Gap at charge neutrality of a Dirac cone in a hexagonal superlattice with plane group p3

In the infinite plane, H = σ·p + U + mσz with p = −i∇ and

U = −0.2 C₂
m = 0.1 + 0.2 C₁ − 0.1 C₃
C₁ = cos x + cos y + cos(x − y)
C₂ = sin x − sin y − sin(x − y)
C₃ = sin(2x − y) − sin(x − 2y) − sin(x + y)

The coordinates are the phases of the reciprocal basis vectors b₁ and b₂, the second anticlockwise of the first, and energies are in units of ħ|b₁| times the cone's velocity. Reciprocal vectors G = (h, j) have integer entries, and |G|² = h² + hj + j². Number the bands in order as …, −1, 1, …, continuing from the bare cones. Bound Δ = min E₁(k) − max E₋₁(k).

Bounds, including those on ‖W‖ and |k| below, are rounded outwards (lower ones down, upper ones up). Percentages and bounds on Δ come from the printed numbers.

Subdivision bounds the two entries of W = U + mσz: −0.72 ≤ 0.1 + 0.2 C₁ − 0.2 C₂ − 0.1 C₃ ≤ 0.71 and −0.71 ≤ −0.1 − 0.2 C₁ − 0.2 C₂ + 0.1 C₃ ≤ 0.72. So ‖W‖ ≤ 0.72.

H has no lowest level, so a truncated matrix A gives no bound by itself. In the window |E| < 0.57, and for |k| ≤ 0.578, an omitted wave keeps a margin d = |G| − 0.578 − 0.72 − 0.57. If every d is positive, the omitted block of H − E has an inverse between ±1/d, even while W is being switched on. So by the Schur complement, with N states kept, bands −1 and 1 lie between levels N/2 and N/2 + 1 of A − R and the same levels of A + R, where R = Σ W|p⟩⟨p|W/d over the omitted states. A bound counts only if it falls inside the window. Where a coarse search puts the edges:

states | least d | E₋₁ at Γ, in A | certified | E₁ at Γ, in A | certified
14 | (√3 − 0.578) − 1.29 ≈ −0.14 | −0.0681 | no bound | 0.0681 | no bound
38 | (√7 − 0.578) − 1.29 ≈ 0.78 | −0.0672 | [−0.0683, −0.0661] | 0.0672 | [0.0661, 0.0683]
86 | (√13 − 0.578) − 1.29 ≈ 1.74 | −0.06733 | [−0.06734, −0.06732] | 0.06733 | [0.06732, 0.06734]

In A, E₋₁ is too low with 14 states and too high with 38 states, and E₁ is too low with 38 states and too high with 14 states. The lattice's symmetries, with the spin turned to match, leave 1/3 of the zone, a polygon with corners Γ = (0, 0), M′ = (1/2, −1/2), M = (0, 1/2), K′ = (2/3, −1/3) and K = (1/3, 1/3).

k | bare cones | E₋₁ | E₁
Γ | 0, 0 | [−0.068, −0.067] | [0.067, 0.068]
M′ | −0.50, 0.50 | [−0.372, −0.371] | [0.371, 0.372]
K | −0.58, 0.58 | [−0.491, −0.490] | [0.490, 0.491]
K′ | −0.58, 0.58 | [−0.353, −0.352] | [0.352, 0.353]

A is affine in k. On a triangle, the top Ritz value of A + R in the centre's states up to band −1 is convex, and so greatest at a corner. Six triangles give E₋₁ ≤ −0.013:

corners | top Ritz value there
Γ, M, (1/6, 1/6) | −0.013, −0.359, −0.255
Γ, (1/3, −1/6), K | −0.013, −0.183, −0.447
Γ, M′, (1/3, −1/6) | −0.015, −0.355, −0.230
(1/6, 1/6), M, K | −0.262, −0.352, −0.479
(1/3, −1/6), M′, K′ | −0.237, −0.345, −0.334
(1/3, −1/6), K′, K | −0.218, −0.301, −0.403

For E₁, add to A − R a large multiple of the projector on the centre's states up to band −1. By its rank, the least eigenvalue is still at most the level that bounds E₁. That is concave, and so least at a corner. Six triangles give E₁ ≥ 0.013:

corners | least eigenvalue there
Γ, M, (1/6, 1/6) | 0.013, 0.359, 0.255
Γ, (1/3, −1/6), K | 0.013, 0.182, 0.446
Γ, M′, (1/3, −1/6) | 0.015, 0.354, 0.230
(1/6, 1/6), M, K | 0.262, 0.352, 0.479
(1/3, −1/6), M′, K′ | 0.236, 0.344, 0.334
(1/3, −1/6), K′, K | 0.218, 0.300, 0.401

Conversely, E₋₁ ≥ −0.067334 at Γ and E₁ ≤ 0.067334 there too, so Δ ≤ 0.134668. The slack is the distance to that, as a share of its size. Now bisect the worst cell repeatedly, each half keeping its parent's bound if that is better.

triangles | max E₋₁ ≤ | min E₁ ≥ | Δ ≥ | slack | time
6 + 6 | −0.013 | 0.013 | 0.026 | 81% | 0.1 s
24 + 24 | −0.062 | 0.062 | 0.124 | 7.9% | 0.8 s
100 + 100 | −0.067323 | 0.067323 | 0.134646 | 0.016% | 3.3 s

So 0.134646 ≤ Δ ≤ 0.134668. Discarding the cells whose bounds rule them out puts the maximum within 0.0046 of Γ and the minimum within 0.0046 of Γ, up to symmetry.